Testing seven moments of three qubits

X, Y, Z are Pauli matrices. Does any state have these means?
  (a) ⟨X₂⟩ = −0.4, ⟨Z₁⟩ = 0.6, ⟨X₁Z₃⟩ = −0.4, ⟨X₂X₃⟩ = 0.4, ⟨Z₁X₂⟩ = −0.9, ⟨Z₁X₃⟩ = −0.4, ⟨Z₁X₂X₃⟩ = 0.2
  (b) ⟨X₂⟩ = −0.4, ⟨Z₁⟩ = −0.6, ⟨X₁Z₃⟩ = 0.8, ⟨X₂X₃⟩ = 0.2, ⟨Z₁X₂⟩ = 0, ⟨Z₁X₃⟩ = 0.9, ⟨Z₁X₂X₃⟩ = −0.4
  (c) ⟨X₂⟩ = 0.6, ⟨Z₁⟩ = 0.4, ⟨X₁Z₃⟩ = 0.5, ⟨X₂X₃⟩ = −0.3, ⟨Z₁X₂⟩ = 0.2, ⟨Z₁X₃⟩ = 0.3, ⟨Z₁X₂X₃⟩ = 0.7
  (d) ⟨X₂⟩ = 0.5, ⟨Z₁⟩ = 0.5, ⟨X₁Z₃⟩ = 0.5, ⟨X₂X₃⟩ = 0.3, ⟨Z₁X₂⟩ = 0.5, ⟨Z₁X₃⟩ = 0.7, ⟨Z₁X₂X₃⟩ = 0.7

(a) For A = x₁·iY₁ + x₂·X₁X₂ + x₃·iY₁X₂ + x₄·X₁X₃ + x₅·X₂Z₃ with real x, every state has ⟨A†A⟩ = xᵀMx ≥ 0. Here Mᵢⱼ is the real part of ⟨Oᵢ†Oⱼ⟩, for the operators O in A:
  M₁₁ = 1; M₁₂ = −⟨Z₁X₂⟩; M₁₃ = ⟨X₂⟩; M₁₄ = −⟨Z₁X₃⟩; M₁₅ = 0
  M₂₂ = 1; M₂₃ = −⟨Z₁⟩; M₂₄ = ⟨X₂X₃⟩; M₂₅ = ⟨X₁Z₃⟩
  M₃₃ = 1; M₃₄ = −⟨Z₁X₂X₃⟩; M₃₅ = 0
  M₄₄ = 1; M₄₅ = 0
  M₅₅ = 1
With the given numbers, M = [[1, 0.9, −0.4, 0.4, 0], [0.9, 1, −0.6, 0.4, −0.4], [−0.4, −0.6, 1, −0.2, 0], [0.4, 0.4, −0.2, 1, 0], [0, −0.4, 0, 0, 1]]. No principal 2 × 2 minor is negative. Completing squares,
  10xᵀMx = (2/5)(−2x₂ + 5x₅)² + (2/5)(−2x₁ − 3x₂ + 5x₃ − x₄)² + (1/120)(33x₁ + 24x₂ + 14x₄)² + (1/28680)(−39x₁ + 478x₄)² − (174/239)x₁².

The squared forms are independent, so a negative coefficient makes xᵀMx negative for some x, and no state has these means. For example, A = 2iY₁ − 3X₁X₂ − iY₁X₂ − X₂Z₃ demands 15 + 12⟨Z₁X₂⟩ − 4⟨X₂⟩ − 6⟨Z₁⟩ + 6⟨X₁Z₃⟩ ≥ 0, but 15 + 12·(−0.9) − 4·(−0.4) − 6·0.6 + 6·(−0.4) = −0.2.

(b) With the given numbers, M = [[1, 0, −0.4, −0.9, 0], [0, 1, 0.6, 0.2, 0.8], [−0.4, 0.6, 1, 0.4, 0], [−0.9, 0.2, 0.4, 1, 0], [0, 0.8, 0, 0, 1]]. Completing squares,
  10xᵀMx = (2/5)(4x₂ + 5x₅)² + (2/45)(9x₂ + 15x₃ + 5x₄)² + (1/10)(10x₁ − 4x₃ − 9x₄)² + (1/6390)(−264x₃ + 71x₄)² − (888/71)x₃².

No state has these means: A = iY₁ − 2X₁X₂ + iY₁X₂ + X₁X₃ + X₂Z₃ demands 8 + 4⟨Z₁X₂⟩ + 2⟨X₂⟩ − 2⟨Z₁X₃⟩ + 4⟨Z₁⟩ − 4⟨X₂X₃⟩ − 4⟨X₁Z₃⟩ − 2⟨Z₁X₂X₃⟩ ≥ 0, but 8 + 2·(−0.4) − 2·0.9 + 4·(−0.6) − 4·0.2 − 4·0.8 − 2·(−0.4) = −0.2.

(c) With the given numbers, M = [[1, −0.2, 0.6, −0.3, 0], [−0.2, 1, −0.4, −0.3, 0.5], [0.6, −0.4, 1, −0.7, 0], [−0.3, −0.3, −0.7, 1, 0], [0, 0.5, 0, 0, 1]]. Completing squares,
  10xᵀMx = (5/2)(x₂ + 2x₅)² + (1/10)(10x₁ − 2x₂ + 6x₃ − 3x₄)² + (1/40)(−7x₂ + 16x₃ − 13x₄)² + (47/8)(x₂ − x₄)² − x₄².

No state has these means: A = 2X₁X₂ + 2iY₁X₂ + 2X₁X₃ − X₂Z₃ demands 13 − 8⟨Z₁⟩ + 8⟨X₂X₃⟩ − 4⟨X₁Z₃⟩ − 8⟨Z₁X₂X₃⟩ ≥ 0, but 13 − 8·0.4 + 8·(−0.3) − 4·0.5 − 8·0.7 = −0.2.

(d) With the given numbers, M = [[1, −0.5, 0.5, −0.7, 0], [−0.5, 1, −0.5, 0.3, 0.5], [0.5, −0.5, 1, −0.7, 0], [−0.7, 0.3, −0.7, 1, 0], [0, 0.5, 0, 0, 1]]. Completing squares,
  10xᵀMx = (5/2)(x₂ + 2x₅)² + (1/10)(10x₁ − 5x₂ + 5x₃ − 7x₄)² + (1/20)(10x₂ − 5x₃ − x₄)² + (1/4)(5x₃ − 3x₄)² + (14/5)x₄².

No square has a negative coefficient, which proves nothing by itself. But the means are those of 2|↑↑↑⟩ + 3|↑↑↓⟩ + |↑↓↑⟩ + |↑↓↓⟩ − |↓↑↓⟩ + 2|↓↓↑⟩ (with Z = 1 on ↑), of squared norm 20.